A lower bound worked in full for GaCl, (4e, 4o)

The bond length is set to 2.22 Å. H is the Coulomb Hamiltonian of 4 electrons in the 4 natural orbitals of a ¹A₁ CASSCF/cc-pVDZ solution, with 22 inner orbitals (13 a₁, 1 a₂, 4 b₁, 4 b₂) kept full.

Orbitals (C2v labels; outer means beyond the valence shells):
1 (b₁), 2 (b₂): Cl 3pπ
3 (b₁), 4 (b₂): partly outer Cl pπ

With E_pq = Σ_σ a†_pσ a_qσ, and leaving out the constant energy of the nuclei and inner orbitals, H = Σ h_pq E_pq + ½ Σ (pq|rs)(E_pq E_rs − δ_qr E_ps). The integrals below, rounded to whole millihartrees (mEh), define this finite model, whose lower bounds say nothing about the continuum. Those not related to them by permutation symmetry are zero.
h₁₁ = −1801, h₂₂ = −1801, h₃₃ = −949, h₄₄ = −949, h₁₃ = 289, h₂₄ = −289
(11|11) = 495, (22|22) = 495, (33|33) = 376, (44|44) = 376, (11|22) = 443, (11|33) = 411, (11|44) = 377, (22|33) = 377, (22|44) = 411, (33|44) = 343
(12|12) = 26, (13|13) = 82, (14|14) = 10, (23|23) = 10, (24|24) = 82, (34|34) = 16
(11|13) = −107, (11|24) = 93, (12|14) = 7, (12|23) = −7, (12|34) = −17, (13|22) = −93, (13|24) = −63, (13|33) = −78, (13|44) = −70, (14|23) = −10, (14|34) = −4, (22|24) = 107, (23|34) = 4, (24|33) = 70, (24|44) = 78

Enclose its lowest singlet energy E by a trial state and a certificate short enough to check.

Energy bounds are rounded outwards (lower ones down, upper ones up), and floors on eigenvalues and the certificate's constant are rounded down. Gaps come from the printed energies.

The determinant Φ with occupations |2200⟩ has E₀ = 2h₁₁ + 2h₂₂ + (11|11) + (22|22) + 4(11|22) − 2(12|12) = −4494. These orthogonal functions have its spin:
E₃₁E₄₂Φ, with squared norm 4 and coupling to Φ 4(13|24) − 2(14|23) = −232
E₃₁²Φ/2, with coupling to Φ (13|13) = 82, lies −2h₁₁ + 2h₃₃ − (11|11) + (33|33) − 4(11|22) + 4(22|33) + 2(12|12) − 2(23|23) = 1353 above it
E₄₂²Φ/2, with coupling to Φ (24|24) = 82
On Φ and these, H − E₀ has the lower triangle [0; −232, 5956; 82, −218, 1353; 82, −218, 0, 1353]. The coefficients 1, 0.03, −0.05, −0.05 give E ≤ −4494 − 16.8866/1.0086 ≤ −4510.74. Full CI, which is numerically exact, gives E ≤ −4511.534, so the correlation energy E₀ − E is 17.534 mEh.

On 4 electrons, H is a sum over pairs of K = (h + h′)/3 + v, where h and h′ act on the pair's two electrons and v is their repulsion. A singlet has on average 3 singlet and 3 triplet pairs. Each costs at least K's lowest eigenvalue for its spin (the D condition). The normalized pair 11 has 2×(−1801)/3 + 495 = −705.7, and 12 has (−1801 − 1801)/3 + 443 ± 26. Here are K's blocks, as rounded lower triangles, each with a floor on its eigenvalues that was proved by exact elimination.
Singlet 11, 13, 22, 24, 33, 44: [−705.7; −15.1, −423.7; 26.0, −9.9, −705.7; 9.9, −27.0, 15.1, −423.7; 82.0, 25.9, 10.0, 5.7, −256.7; 10.0, −5.7, 82.0, −25.9, 16.0, −256.7] ≥ −743.1
Singlet 12, 14, 23, 34: [−731.7; 3.7, −529.7; −3.7, −80.0, −529.7; −73.0, 22.3, −22.3, −273.7] ≥ −743.4
Triplet 12, 14, 23, 34: [−783.7; −10.3, −549.7; −10.3, 46.0, −549.7; −53.0, 30.3, 30.3, −305.7] ≥ −789.9
Triplet 13, 24: [−587.7; −7.0, −587.7] ≥ −594.7
So E ≥ −3×743.4 − 3×789.9 = −4599.9, a gap of 504% of the correlation energy.

Holes give the Q condition. The full shell has the Fock elements F₁₁ = −1801 + 495 + 2×443 − 26 + 2×411 − 82 + 2×377 − 10 = 1038, F₂₂ = −1801 + 495 + 2×443 − 26 + 2×377 − 10 + 2×411 − 82 = 1038, F₃₃ = −949 + 376 + 2×411 − 82 + 2×377 − 10 + 2×343 − 16 = 1581, F₄₄ = −949 + 376 + 2×377 − 10 + 2×411 − 82 + 2×343 − 16 = 1581, F₁₃ = −211 and F₂₄ = 211, and the energy tr(h + F) = −262. Its 4 holes have −F for h and the same repulsion, and form 3 singlet and 3 triplet pairs.
Singlet 11, 13, 22, 24, 33, 44: [−197.0; −51.9, −380.0; 26.0, −9.9, −197.0; 9.9, −27.0, 51.9, −380.0; 82.0, −10.8, 10.0, 5.7, −678.0; 10.0, −5.7, 82.0, 10.8, 16.0, −678.0] ≥ −704.8
Singlet 12, 14, 23, 34: [−223.0; 29.7, −486.0; −29.7, −80.0, −486.0; −73.0, −3.7, 3.7, −695.0] ≥ −706.1
Triplet 12, 14, 23, 34: [−275.0; 15.7, −506.0; 15.7, 46.0, −506.0; −53.0, 4.3, 4.3, −727.0] ≥ −733.5
Triplet 13, 24: [−544.0; −7.0, −544.0] ≥ −551.0
So E ≥ −262 − 3×706.1 − 3×733.5 = −4580.8, a gap of 395%.

Subtracting squares first does better. Let γ_pq = ⟨E_pq⟩ and Γ_pq,rs = Σ_στ ⟨a†_pσ a†_qτ a_sτ a_rσ⟩ = Γ_qp,sr = Γ_rs,pq in a real state, so that ⟨H⟩ = Σ h_pq γ_pq + ½ Σ (pr|qs) Γ_pq,rs. ‖B‖² is ⟨B†B⟩ summed over any spin components, P†_pq = a†_p↑a†_q↓ + a†_q↑a†_p↓ (one term if p = q), and σ_pq = a†_p σ a_q with Pauli's matrices.
s₁ = ‖P†₁₁ + 0.6P†₂₂ + 0.07P†₃₃ + 0.05P†₄₄‖² = 1.3674 − γ₁₁ − 0.36γ₂₂ − 0.0049γ₃₃ − 0.0025γ₄₄ + 0.5Γ₁₁,₁₁ + 0.18Γ₂₂,₂₂ + 0.00245Γ₃₃,₃₃ + 0.00125Γ₄₄,₄₄ + 0.6Γ₁₁,₂₂ + 0.07Γ₁₁,₃₃ + 0.05Γ₁₁,₄₄ + 0.042Γ₂₂,₃₃ + 0.03Γ₂₂,₄₄ + 0.0035Γ₃₃,₄₄
s₂ = ‖E₁₃ − 0.97E₂₄ + 0.13E₃₁ − 0.13E₄₂‖² = 0.0169γ₁₁ + 0.0169γ₂₂ + γ₃₃ + 0.9409γ₄₄ + 1.0169Γ₁₃,₃₁ + 0.9578Γ₂₄,₄₂ + 0.26Γ₁₁,₃₃ − 0.5122Γ₁₂,₃₄ − 1.9738Γ₁₄,₃₂ + 0.2522Γ₂₂,₄₄
s₃ = ‖σ₁₁ + 0.69σ₁₃‖² = 3γ₁₁ + 1.4283γ₃₃ + 4.14γ₁₃ − 3Γ₁₁,₁₁ − 0.9522Γ₁₃,₁₃ − 0.4761Γ₁₃,₃₁ − 4.14Γ₁₁,₁₃
s₄ = ‖P†₂₂ + 0.81P†₂₄‖² = 2.3122 − 1.6561γ₂₂ − 0.6561γ₄₄ − 1.62γ₂₄ + 0.5Γ₂₂,₂₂ + 0.6561Γ₂₄,₂₄ + 0.6561Γ₂₄,₄₂ + 1.62Γ₂₂,₂₄
s₅ = ‖E₁₂ − 0.71E₃₄ + 0.57E₁₄ − 0.26E₂₃‖² = γ₂₂ + 0.0676γ₃₃ + 0.829γ₄₄ + 1.14γ₂₄ + Γ₁₂,₂₁ + 0.3249Γ₁₄,₄₁ + 0.0676Γ₂₃,₃₂ + 0.5041Γ₃₄,₄₃ + 1.14Γ₁₂,₄₁ − 0.52Γ₁₃,₂₂ − 0.2964Γ₁₃,₄₂ − 1.42Γ₁₄,₂₃ − 0.8094Γ₁₄,₄₃ + 0.3692Γ₂₄,₃₃
s₆ = ‖P†₂₂ − 0.6P†₁₁ + 0.06P†₄₄ − 0.02P†₃₃‖² = 1.364 − 0.36γ₁₁ − γ₂₂ − 0.0004γ₃₃ − 0.0036γ₄₄ + 0.18Γ₁₁,₁₁ + 0.5Γ₂₂,₂₂ + 0.0002Γ₃₃,₃₃ + 0.0018Γ₄₄,₄₄ − 0.6Γ₁₁,₂₂ + 0.012Γ₁₁,₃₃ − 0.036Γ₁₁,₄₄ − 0.02Γ₂₂,₃₃ + 0.06Γ₂₂,₄₄ − 0.0012Γ₃₃,₄₄
s₇ = ‖E₂₁ − 0.66E₄₃ − 0.27E₂₃ + 0.15E₁₄‖² = γ₁₁ + 0.5085γ₃₃ + 0.0225γ₄₄ − 0.54γ₁₃ + Γ₁₂,₂₁ + 0.0225Γ₁₄,₄₁ + 0.0729Γ₂₃,₃₂ + 0.4356Γ₃₄,₄₃ + 0.3Γ₁₁,₂₄ − 0.54Γ₁₂,₂₃ − 0.081Γ₁₃,₄₂ − 0.198Γ₁₃,₄₄ − 1.32Γ₁₄,₂₃ + 0.3564Γ₂₃,₃₄
s₈ = ‖E₂₃ + 0.31E₂₁ − 0.27E₁₄‖² = 0.0961γ₁₁ + γ₃₃ + 0.0729γ₄₄ + 0.62γ₁₃ + 0.0961Γ₁₂,₂₁ + 0.0729Γ₁₄,₄₁ + Γ₂₃,₃₂ − 0.1674Γ₁₁,₂₄ + 0.62Γ₁₂,₂₃ − 0.54Γ₁₃,₄₂
s₉ = ‖E₂₄ + 0.98E₁₃‖² = 0.9604γ₃₃ + γ₄₄ + 0.9604Γ₁₃,₃₁ + Γ₂₄,₄₂ + 1.96Γ₁₄,₃₂
s₁₀ = ‖E₁₄ − 0.54E₁₂ − 0.24E₂₃ + 0.13E₃₄‖² = 0.2916γ₂₂ + 0.0576γ₃₃ + 1.0169γ₄₄ − 1.08γ₂₄ + 0.2916Γ₁₂,₂₁ + Γ₁₄,₄₁ + 0.0576Γ₂₃,₃₂ + 0.0169Γ₃₄,₄₃ − 1.08Γ₁₂,₄₁ + 0.2592Γ₁₃,₂₂ − 0.48Γ₁₃,₄₂ − 0.1404Γ₁₄,₂₃ + 0.26Γ₁₄,₄₃ − 0.0624Γ₂₄,₃₃

In ⟨H⟩ − 142s₁ − 203s₂ − 6.6s₃ − 17.3s₄ − 43s₅ − 100s₆ − 72s₇ − 35s₈ − 75.8s₉ − 30s₁₀, these coefficients change:
constant: −1.3674×142 − 2.3122×17.3 − 1.364×100 ≥ −370.58
γ₁₁: −1801 + 142 − 0.0169×203 − 3×6.6 + 0.36×100 − 72 − 0.0961×35 ≈ −1721.59
γ₂₂: −1801 + 0.36×142 − 0.0169×203 + 1.6561×17.3 − 43 + 100 − 0.2916×30 ≈ −1676.41
γ₃₃: −949 + 0.0049×142 − 203 − 1.4283×6.6 − 0.0676×43 + 0.0004×100 − 0.5085×72 − 35 − 0.9604×75.8 − 0.0576×30 ≈ −1309.74
γ₄₄: −949 + 0.0025×142 − 0.9409×203 + 0.6561×17.3 − 0.829×43 + 0.0036×100 − 0.0225×72 − 0.0729×35 − 75.8 − 1.0169×30 ≈ −1274.06
γ₁₃: 578 − 4.14×6.6 + 0.54×72 − 0.62×35 ≈ 567.86
γ₂₄: −578 + 1.62×17.3 − 1.14×43 + 1.08×30 ≈ −566.59
Γ₁₁,₁₁: 247.5 − 0.5×142 + 3×6.6 − 0.18×100 = 178.3
Γ₁₂,₂₁: 26 − 43 − 72 − 0.0961×35 − 0.2916×30 ≈ −101.11
Γ₁₃,₁₃: 411 + 0.9522×6.6 ≈ 417.28
Γ₁₃,₃₁: 82 − 1.0169×203 + 0.4761×6.6 − 0.9604×75.8 ≈ −194.09
Γ₁₄,₄₁: 10 − 0.3249×43 − 0.0225×72 − 0.0729×35 − 30 ≈ −38.14
Γ₂₂,₂₂: 247.5 − 0.18×142 − 0.5×17.3 − 0.5×100 = 163.29
Γ₂₃,₃₂: 10 − 0.0676×43 − 0.0729×72 − 35 − 0.0576×30 ≈ −34.88
Γ₂₄,₂₄: 411 − 0.6561×17.3 ≈ 399.65
Γ₂₄,₄₂: 82 − 0.9578×203 − 0.6561×17.3 − 75.8 ≈ −199.58
Γ₃₃,₃₃: 188 − 0.00245×142 − 0.0002×100 ≈ 187.63
Γ₃₄,₄₃: 16 − 0.5041×43 − 0.4356×72 − 0.0169×30 ≈ −37.55
Γ₄₄,₄₄: 188 − 0.00125×142 − 0.0018×100 ≈ 187.64
Γ₁₁,₁₃: −214 + 4.14×6.6 ≈ −186.68
Γ₁₁,₂₂: 26 − 0.6×142 + 0.6×100 = 0.8
Γ₁₁,₂₄: 14 − 0.3×72 + 0.1674×35 ≈ −1.74
Γ₁₁,₃₃: 82 − 0.07×142 − 0.26×203 − 0.012×100 = 18.08
Γ₁₁,₄₄: 10 − 0.05×142 + 0.036×100 = 6.5
Γ₁₂,₂₃: −14 + 0.54×72 − 0.62×35 = 3.18
Γ₁₂,₃₄: −126 + 0.5122×203 ≈ −22.02
Γ₁₂,₄₁: 14 − 1.14×43 + 1.08×30 = −2.62
Γ₁₃,₂₂: −14 + 0.52×43 − 0.2592×30 ≈ 0.58
Γ₁₃,₄₂: −20 + 0.2964×43 + 0.081×72 + 0.54×35 + 0.48×30 ≈ 31.88
Γ₁₃,₄₄: −8 + 0.198×72 ≈ 6.26
Γ₁₄,₂₃: −34 + 1.42×43 + 1.32×72 + 0.1404×30 ≈ 126.31
Γ₁₄,₃₂: −126 + 1.9738×203 − 1.96×75.8 ≈ 126.11
Γ₁₄,₄₃: −8 + 0.8094×43 − 0.26×30 ≈ 19
Γ₂₂,₂₄: 214 − 1.62×17.3 ≈ 185.97
Γ₂₂,₃₃: 10 − 0.042×142 + 0.02×100 ≈ 6.04
Γ₂₂,₄₄: 82 − 0.03×142 − 0.2522×203 − 0.06×100 ≈ 20.54
Γ₂₃,₃₄: 8 − 0.3564×72 ≈ −17.66
Γ₂₄,₃₃: 8 − 0.3692×43 + 0.0624×30 ≈ −6
Γ₃₃,₄₄: 16 − 0.0035×142 + 0.0012×100 ≈ 15.62
Sharing each, unrounded, among its equal moments gives new integrals, and a new K.
Singlet 11, 13, 22, 24, 33, 44: [−791.13; 1.85, −787.25; 0.80, 0.41, −791.03; −1.23, −1.06, −2.04, −783.42; 18.08, 23.54, 6.04, −4.25, −497.89; 6.50, 4.42, 20.54, −23.24, 15.62, −474.09] ≥ −792.54
Singlet 12, 14, 23, 34: [−790.78; −2.74, −659.69; 3.23, 126.21, −653.27; −21.01, 34.14, −33.26, −555.81] ≥ −792.65
Triplet 12, 14, 23, 34: [−588.56; −0.12, −583.41; −0.05, 0.10, −583.50; −1.01, 15.14, 15.60, −480.72] ≥ −588.58
Triplet 13, 24: [−399.07; −32.94, −384.26] ≥ −425.43
So E ≥ −370.58 − 3×792.65 − 3×588.58 = −4514.27, a gap of 16%, and with the short trial state −4514.27 ≤ E ≤ −4510.74.

What each square buys, with the weights optimized afresh each time:
square | E ≥ with those up to it | E ≥ with all but it
s₁ | −4567.5 | −4571.3
s₂ | −4544.6 | −4552.0
s₃ | −4533.7 | −4517.4
s₄ | −4528.2 | −4517.2
s₅ | −4524.4 | −4519.1
s₆ | −4523.6 | −4524.4
s₇ | −4515.4 | −4523.6
s₈ | −4515.2 | −4515.1
s₉ | −4515.0 | −4515.1
s₁₀ | −4513.8 | −4515.0

A semidefinite program over all squares of aa, a†a† and a†a (DQG) certifies −4511.666 (a gap of 0.75%, in 0.05 s). Adding T1 and T2′, the sums of two squares of cubic operators whose three-electron terms cancel, gives −4511.554 (a gap of 0.11%, in 0.1 s).